Certified correlations of the spin-½ Heisenberg dimerized J₁–J₂ chain

Each cell n ∈ ℤ has spins aₙ and bₙ of length ½ (ħ = 1), and

H = Σₙ [aₙ·bₙ + 1.5 bₙ·aₙ₊₁ + 0.5 (aₙ·aₙ₊₁ + bₙ·bₙ₊₁)].

Bound the mean of O = bₙ·aₙ₊₁, averaged over n, in every ground state, and then other correlations.

Bounds, including those on probabilities, are rounded outwards (lower ones down, upper ones up). Widths and probabilities come from the printed bounds.

The spectrum of O runs from −0.75 to 0.25. A matrix-product state of bond dimension χ = 2 has energy at most U = −1.124999 per cell. A ground state of H is a trial state for H + tΣₙO, so if that operator's energy is at least L(t), then t⟨O⟩ ≥ L(t) − U.

For t = −0.5, that operator is the sum of the translates of

K = 0.5 a₁·b₁ + 0.5 a₂·b₂ + b₁·a₂ + 0.5 a₁·a₂ + 0.5 b₁·b₂.

For total spin 0, with a₁ + b₁ of length 0 or 1, the matrix is [[−3/4, 0], [0, −3/4]]. The sectors of K begin at −0.75 for total spin 0, −0.75 for 1 and 0.75 for 2. So ⟨O⟩ ≤ (−0.75 + 1.124999)/(−0.5) ≤ −0.749.

Averaged over translations, any state's density matrix on the consecutive sites a₁, b₁, a₂, b₂, a₃, b₃, a₄, b₄, a₅, b₅ (written a₁…b₅) has equal marginals on its first and last eight spins. Minimizing the energy over all such matrices, at round values of t picked with hindsight from the optimization below, gives:

t | L(t) | ⟨O⟩
−1 | −0.78647 | ≤ −0.33852
−0.5 | −0.75001 | ≤ −0.74997
−0.2 | −0.975001 | ≤ −0.74999
5 | −4.87501 | ≥ −0.75001
10 | −8.62501 | ≥ −0.75001
20 | −16.12501 | ≥ −0.75001

With t optimized for each side, and shown rounded, the interval is as follows. Each row rests on separate certificates, which are not printed. At infinite t, H drops out, which leaves a bound on O alone, such as an end of its spectrum. Widths are fractions of the operator's spectral range.

best cluster tried of each length, by L(0) | L(0) | best t (lower, upper) | ⟨O⟩ | width | time
a₁…b₂ | −1.125001 | ∞, −0.49 | −0.75 to −0.74999 | 0.0010% | 0.03 s
a₁…a₃ | −1.125001 | ∞, −0.49 | −0.75 to −0.74999 | 0.0010% | 0.04 s
a₁…b₃ | −1.125001 | ∞, −0.49 | −0.75 to −0.74999 | 0.0010% | 0.06 s
a₁…a₄ | −1.125001 | ∞, −0.49 | −0.75 to −0.74999 | 0.0010% | 0.07 s
a₁…b₄ | −1.125001 | ∞, −0.49 | −0.75 to −0.74999 | 0.0010% | 0.1 s
a₁…a₅ | −1.125001 | ∞, −0.49 | −0.75 to −0.74999 | 0.0010% | 0.2 s
a₁…b₅ | −1.125001 | ∞, −0.50 | −0.75 to −0.74999 | 0.0010% | 0.5 s

Without any U, a₁…b₅ allows −0.75 to 0.25; with U = −0.455 (χ = 1), −0.75 to 0.237.

The same method bounds other means. The last two columns, from the density matrix that gives L(0) and from the trial state, are uncertified.

operator | spectral range | proved on a₁…b₅ | width | at L(0) | trial state
aₙ·bₙ | 1 | −0.0007 to 0.0007 | 0.14% | 0.0000 | 0.0000
bₙ·aₙ₊₁ | 1 | −0.75 to −0.74999 | 0.0010% | −0.75000 | −0.75000

These averages over n have consequences. The spins bₙ and aₙ₊₁ are entangled for at least some n, as −0.74999 < −0.25, the limit for separable states, and form a singlet with mean probability 99.9 to 100.0%. The sign of ⟨aₙ·bₙ⟩ stays open.